Weighted clusters for the transverse-field Ising antiferromagnet on the bilayer triangular lattice, J = (1, 1), h = 2.5

Spins 1/2 with Pauli matrices X, Y, Z sit on the infinite bilayer triangular lattice. Its 2D cell has two sites (A1, A2), and A1(1,0) is A1 shifted by (1,0) cells. Each cell's seven bonds form two symmetry classes:
class 1, J₁ = 1: A1–A1(1,0), A1–A1(0,1), A1–A1(1,−1), A2–A2(1,0), A2–A2(0,1), A2–A2(1,−1) (in a layer, making separate nets)
class 2, J₂ = 1: A1–A2 (rungs, making dimers)
H = Σ J ZᵢZⱼ − h Σ Xᵢ counts each bond once, with h = 2.5. Bound the ground-state energy per site, e.

Bounds are rounded outwards (lower ones down, upper ones up). Unless stated otherwise, gaps and percentages come from the printed numbers.

Let z₁, z₂ be the means of ⟨ZZ⟩ over each class and x that of ⟨X⟩ over the sites. Then e = 3z₁ + 0.5 z₂ − 2.5 x. A site's X term anticommutes with its half of its bonds, of norm 3.5. Their squares add, so e ≥ −√(2.5² + 3.5²) ≥ −4.3012.

Any state bounds e from above. These repeat a unit along the given cell vectors, perhaps with commuting or disjoint gates on top, so that interval arithmetic can evaluate them on the infinite lattice.
optimized unit | repeated by | e ≤
six unentangled spins | (1,1) (1,−2) | −2.6875 + 10⁻⁶
six spins with 21 commuting gates exp(−iθSᶻSᶻ), one a bond, in local axes | (1,1) (1,−2) | −2.7839
one 16-site and one 2-site cluster | (3,0) (0,3) | −2.7563
one 12-site cluster joined by three 4-site gates | (3,−3) (1,1) | −2.7877

For Anderson's cluster bound, spread one cell's total couplings, 6 for z₁, 1 for z₂ and −5 for x, over the matching terms in a cluster, to make an operator W. Averaged over its symmetry copies, ⟨W⟩ = 2e in the ground state, so e ≥ λ/2 for its lowest eigenvalue λ. The weights can be tuned, and other terms added with weights that cancel over equivalent places, since neither changes that average. These are six of 42 clusters tried with tuned weights, each the best trade-off of bound and simplicity in its size range, except II, picked as a weaker contrast:
I, a class-1 bond with three of its ten neighbours: A1, A1(1,0), A2, A1(0,1), A1(1,−1)
II, a class-1 triangle with three of its twelve neighbours: A1, A1(1,0), A1(0,1), A2, A2(1,0), A2(0,1)
III, A1 with six of its seven neighbours: A1, A1(−1,0), A1(0,−1), A1(−1,1), A1(0,1), A1(1,−1), A2
IV, a class-1 triangle with six of its twelve neighbours: A1, A1(1,0), A1(0,1), A1(1,1), A1(1,−1), A1(−1,1), A2, A2(1,0), A2(0,1)
V, a class-1 triangle with eight of its twelve neighbours: A1, A1(1,0), A1(0,1), A1(−1,1), A2(1,0), A2, A2(0,1), A1(1,1), A1(1,−1), A1(2,0), A1(2,−1)
VI, a class-2 bond with its twelve neighbours: A1, A2, A1(1,0), A1(−1,0), A1(0,1), A1(0,−1), A2(1,0), A2(−1,0), A2(0,1), A2(0,−1), A1(1,−1), A1(−1,1), A2(1,−1), A2(−1,1)

The table has certified lower bounds on e, with the number of free weights in brackets. The gap is from a row's best bound to the best trial state's energy, relative to that energy's magnitude, 2.7877.
cluster | sites | bonds by class | equal weights | tuned weights | added pair terms | added three-site terms | gap | seconds
I | 5 | 5+1 | −3.2294 | −3.0571 (5) | −2.9993 (12) | −2.9931 (30) | 7.4% | 0.2
II | 6 | 6+3 | −3.0876 | none free | none free | none free | 11% | 0.1
III | 7 | 9+1 | −3.1543 | −2.9795 (8) | −2.9464 (28) | −2.9400 (118) | 5.5% | 1
IV | 9 | 12+3 | −3.0387 | −2.9427 (4) | −2.9322 (11) | −2.9272 (61) | 5.0% | 9
V | 11 | 17+3 | −3.0272 | −2.9137 (16) | −2.8836 (75) | not run | 3.4% | 23
VI | 14 | 24+7 | −2.9994 | −2.8938 (3) | −2.8896 (10) | not run | 3.7% | 26
On V, tuned weights close 47% of the gap from −3.0272 and added pair terms 13%. The 5 sites of I beat the 6 of II by 0.0945.

Number the sites of VI from 1 to 14. Each row's terms share its weight evenly.
for | terms | equal weight | mean in a ground state of that W | tuned weight
z₁ | 1–3, 1–4, 1–5, 1–6, 1–11, 1–12, 2–7, 2–8, 2–9, 2–10, 2–13, 2–14 | 3 | −0.109 | 4.37
z₁ | 3–5, 3–11, 4–6, 4–12, 5–12, 6–11, 7–9, 7–13, 8–10, 8–14, 9–14, 10–13 | 3 | −0.494 | 1.63
z₂ | 1–2 | 1/7 | −0.253 | 0.66
z₂ | 3–7, 4–8, 5–9, 6–10, 11–13, 12–14 | 6/7 | −0.485 | 0.34
x | 1, 2 | −5/7 | 0.895 | −2.92
x | 3, 4, 5, 6, 7, 8, 9, 10, 11, 12, 13, 14 | −30/7 | 0.723 | −2.08
Equal weights let z₁ be −0.494 on 3–5 but −0.109 on the equivalent 1–3. Tuning gives these two terms the weights 0.14 and 0.36, and both means become −0.213 in a mixture of the tuned W's lowest states. With these rounded weights, interval Cholesky factorization proves W ≥ −5.7875, so e ≥ −2.8938.

That optimum still tells apart operators that the lattice makes equivalent. Added terms equalize the sets (a) and (b) in turn, each the best of up to four tried, using two of the seven further free weights.
set | added terms | mean just before its turn | weight
(a) | Z₁Z₇, Z₁Z₈, Z₁Z₉, Z₁Z₁₀, Z₁Z₁₃, Z₁Z₁₄, Z₂Z₃, Z₂Z₄, Z₂Z₅, Z₂Z₆, Z₂Z₁₁, Z₂Z₁₂ | 0.156 | 0.29
(a) | Z₃Z₉, Z₃Z₁₃, Z₄Z₁₀, Z₄Z₁₄, Z₅Z₇, Z₅Z₁₄, Z₆Z₈, Z₆Z₁₃, Z₇Z₁₁, Z₁₀Z₁₁, Z₈Z₁₂, Z₉Z₁₂ | 0.119 | −0.29
(b) | Y₁Y₂ | 0.165 | 0.2
(b) | Y₃Y₇, Y₄Y₈, Y₅Y₉, Y₆Y₁₀, Y₁₁Y₁₃, Y₁₂Y₁₄ | 0.140 | −0.2
The six earlier weights are now 4.63, 1.37, 1.03, −0.03, −3.35, −1.65. With this rounding, W ≥ −5.7821, so e ≥ −2.8911, a gain of 0.0027. With unrounded weights, the two steps bring 53% and 47% of the gain. The table's −2.8896 comes from a separate certificate, with all ten free weights tuned to seven decimals.

The best lower bound is the table's entry for V with added pair terms, whose certificate isn't printed. So −2.8836 ≤ e ≤ −2.7877, which is 0.1002 to 0.1961 below the unentangled state's −2.6875. Diagonalizing 16 sites with periods (3,−2) (1,2) gives an uncertified −2.7558, which the upper bound rules out for the infinite lattice.
uncertified mean | optimum of cluster V | best trial state | difference × coefficient in e
z₁ | −0.2137 | −0.1900 | 0.0711
z₂ | −0.3933 | −0.3776 | 0.0079
x | 0.8183 | 0.8116 | 0.0168
The last column adds up to 0.0958, which differs from cluster V's gap of 0.0959 owing to rounding.

Retuning cluster V, without added terms, at other values of h gives these bounds, beside its uncertified means:
h | e ≥ | z₁ | z₂ | x
1 | −1.8575 | −0.32 | −0.72 | 0.55
1.5 | −2.1607 | −0.29 | −0.61 | 0.66
2 | −2.5157 | −0.25 | −0.49 | 0.76
3 | −3.3423 | −0.18 | −0.31 | 0.88
3.5 | −3.7908 | −0.16 | −0.25 | 0.91
4.5 | −4.7225 | −0.12 | −0.18 | 0.95
Used as a trial state at another h, the original ground state has energy e + (−x)(h − 2.5), which can't be below that row's bound. Since e ≤ −2.7877, h = 4.5 gives x ≤ (−4.7225 + 2.7877)/(−2) ≤ 0.968 and h = 1.5 gives x ≥ (−2.1607 + 2.7877)/1 ≥ 0.627.